A two-dimensional donor in a disc with a magnetic field: Temple and Lehmann bounds

In effective atomic units, H = ½(−i∇ + A)² − 2/r acts in the 2D continuum region r < 6, with ψ = 0 at r = 6. The vector potential A_φ = 0.025r describes a uniform field B = 0.05. States go as e^(imφ). Enclose E, the second level with m = −2. Levels are counted within that sector.

Bounds, including intermediate ones, are rounded outwards (lower ones down, upper ones up). Gaps and percentages come from the printed numbers.

If E < ρ ≤ E₃, the third level, then (H − E)(H − ρ) ≥ 0. That gives Temple's E ≥ ⟨H⟩ − variance/(ρ − ⟨H⟩) whenever ⟨H⟩ < ρ. Here ½(m/r + A_φ)² = 2/r² − 0.05 + 0.0003125r². The terms −0.05 + 0.0003125r² are at least −0.05. Removing the wall at r = 6 lowers every level, to the Coulomb level n = 2 + 5/2 = 9/2, so E₃ ≥ −2²/(2·4.5²) − 0.05 ≥ −0.1488. A share 0.41 of the kinetic energy holds −2/r above its level n = 5/2, −0.32/0.41. The other 0.59 sees the empty cavity, whose third level exceeds 1.875, so E₃ ≥ 0.59·1.875 − 0.32/0.41 − 0.05 ≥ 0.2757. The tangent 2/r ≤ (3/2)/r² + 2/3 turns the empty cavity's Bessel order 2 into 1. That function's third positive zero exceeds 10.173, so E₃ ≥ 10.173²/72 − 2/3 − 0.05 ≥ 0.7206. Rounding down, take ρ = 0.72.

Put r = 6x and write the radial function as r² f(x). On 0 < x < 1,
  Hf = [−100x f″ − 500f′ − (2400 + 360x − 81x³)f]/(7200x).
The measure is x⁵ dx, and f needs f(1) = 0. The first four basis functions are
  f₁ = 1 − x,  Hf₁ = −(19/72)/x + 17/60 + (1/20)x + (9/800)x² − (9/800)x³
  f₂ = x − x²,  Hf₂ = −(5/72)/x − 1/6 + (17/60)x + (1/20)x² + (9/800)x³ − (9/800)x⁴
  f₃ = x² − x³,  Hf₃ = −1/6 − (1/24)x + (17/60)x² + (1/20)x³ + (9/800)x⁴ − (9/800)x⁵
  f₄ = x³ − x⁴,  Hf₄ = −(7/24)x + (1/9)x² + (17/60)x³ + (1/20)x⁴ + (9/800)x⁵ − (9/800)x⁶
i, j | ⟨fᵢ, fⱼ⟩ | ⟨fᵢ, Hfⱼ⟩ | ⟨Hfᵢ, Hfⱼ⟩
1, 1 | 1/168 | −973/864000 | ≈8.38736184e-4
1, 2 | 1/252 | −4211/8316000 | ≈7.44306109e-4
2, 2 | 1/360 | −193/1584000 | 7659089/9884160000
1, 3 | 1/360 | −6803/33264000 | ≈7.25791806e-4
2, 3 | 1/495 | 439/7207200 | ≈8.35446795e-4
3, 3 | 1/660 | 5393/28828800 | ≈9.51037182e-4
1, 4 | 1/495 | −457/9266400 | ≈7.34977819e-4
2, 4 | 1/660 | 38527/259459200 | ≈8.98158861e-4
3, 4 | 1/858 | 26441/108108000 | ≈0.00105468448
4, 4 | 1/1092 | 497983/1729728000 | ≈0.00119177981

The 2×2 secular equation ε² − 0.210023ε − 0.151392 ≈ 0 has roots −0.29800 and 0.50803 (rounded up), so E ≤ 0.50803. Lehmann's vector, which maximizes the Temple bound, is near
  f = 2f₁ − f₂ = 2 − 3x + x²,
  Hf = −(11/24)/x + 11/15 − (11/60)x − (11/400)x² − (27/800)x³ + (9/800)x⁴,
with ⟨H⟩ = −86519/356400 ≈ −0.2428 and variance 0.04864. Subtracting 0.04864/0.9628 ≈ 0.0505 gives E ≥ −0.2933.
The 3×3 secular equation ε³ − 1.61459ε² − 0.281249ε + 0.112837 ≈ 0 has roots −0.32442, 0.20001 and 1.7391 (rounded up), so E ≤ 0.20001. Lehmann's vector is near
  f = 7f₁ − 19f₂ + 11f₃ = 7 − 26x + 30x² − 11x³,
  Hf = −(19/36)/x + 199/60 − (659/120)x + (5389/2400)x² + (103/400)x³ + (27/80)x⁴ − (99/800)x⁵,
with ⟨H⟩ ≈ 0.21730 and variance 0.038615. Subtracting 0.038615/0.5027 ≈ 0.07682 gives E ≥ 0.1404.
The 4×4 secular equation ε⁴ − 4.52460ε³ + 2.89864ε² + 0.834352ε − 0.211570 ≈ 0 has roots −0.32880, 0.17507, 0.99892 and 3.6795 (rounded up), so E ≤ 0.17507. Lehmann's vector is near
  f = 33f₁ − 117f₂ + 125f₃ − 43f₄ = 33 − 150x + 242x² − 168x³ + 43x⁴,
  Hf = −(7/12)/x + 481/60 − (145/6)x + (181153/7200)x² − (1829/240)x³ + (229/400)x⁴ − (189/100)x⁵ + (387/800)x⁶,
with ⟨H⟩ ≈ 0.176118 and variance 0.001699. Subtracting 0.001699/0.5439 ≈ 0.003124 gives E ≥ 0.17299.

More polynomials close the gap, which is given relative to Δ = E₃ − E ≈ 0.800:
functions | Ritz upper | Temple with Ritz's vector | Lehmann lower | gap/Δ | seconds
2 | 0.51 | −3.83 | −0.30 | 1.0 | 0.002
3 | 0.201 | −0.011 | 0.145 | 0.070 | 0.004
4 | 0.1751 | 0.1678 | 0.1731 | 0.0025 | 0.006
5 | 0.174710 | 0.174634 | 0.174671 | 4.9e-5 | 0.006
7 | 0.1747048373 | 0.1747048143 | 0.1747048304 | 8.6e-9 | 0.01

The lower bound that each floor gives, with four functions (the last is min Hψ/ψ for a polynomial with two nodes):
floor | ρ | Lehmann
free atom | −0.1488 | no bound
shared kinetic energy | 0.2757 | 0.16228
inverse-square tangent | 0.7206 | 0.17319
local energy | 0.974 | 0.17446
At ρ = 0.72, raising the lower bound from 0.1731 to 0.1747048304 closes 80% of the 4-function gap.

Local-energy bounds on the lowest level at five values of m:
m | lower | upper
1 | −0.86281 | −0.86280
0 | −7.99998 | −7.99997
−1 | −0.91281 | −0.91280
−2 | −0.32923 | −0.32922
−3 | −0.05397 | −0.05396
So E lies above the lowest levels of m = 1, 0, −1, −2 and −3.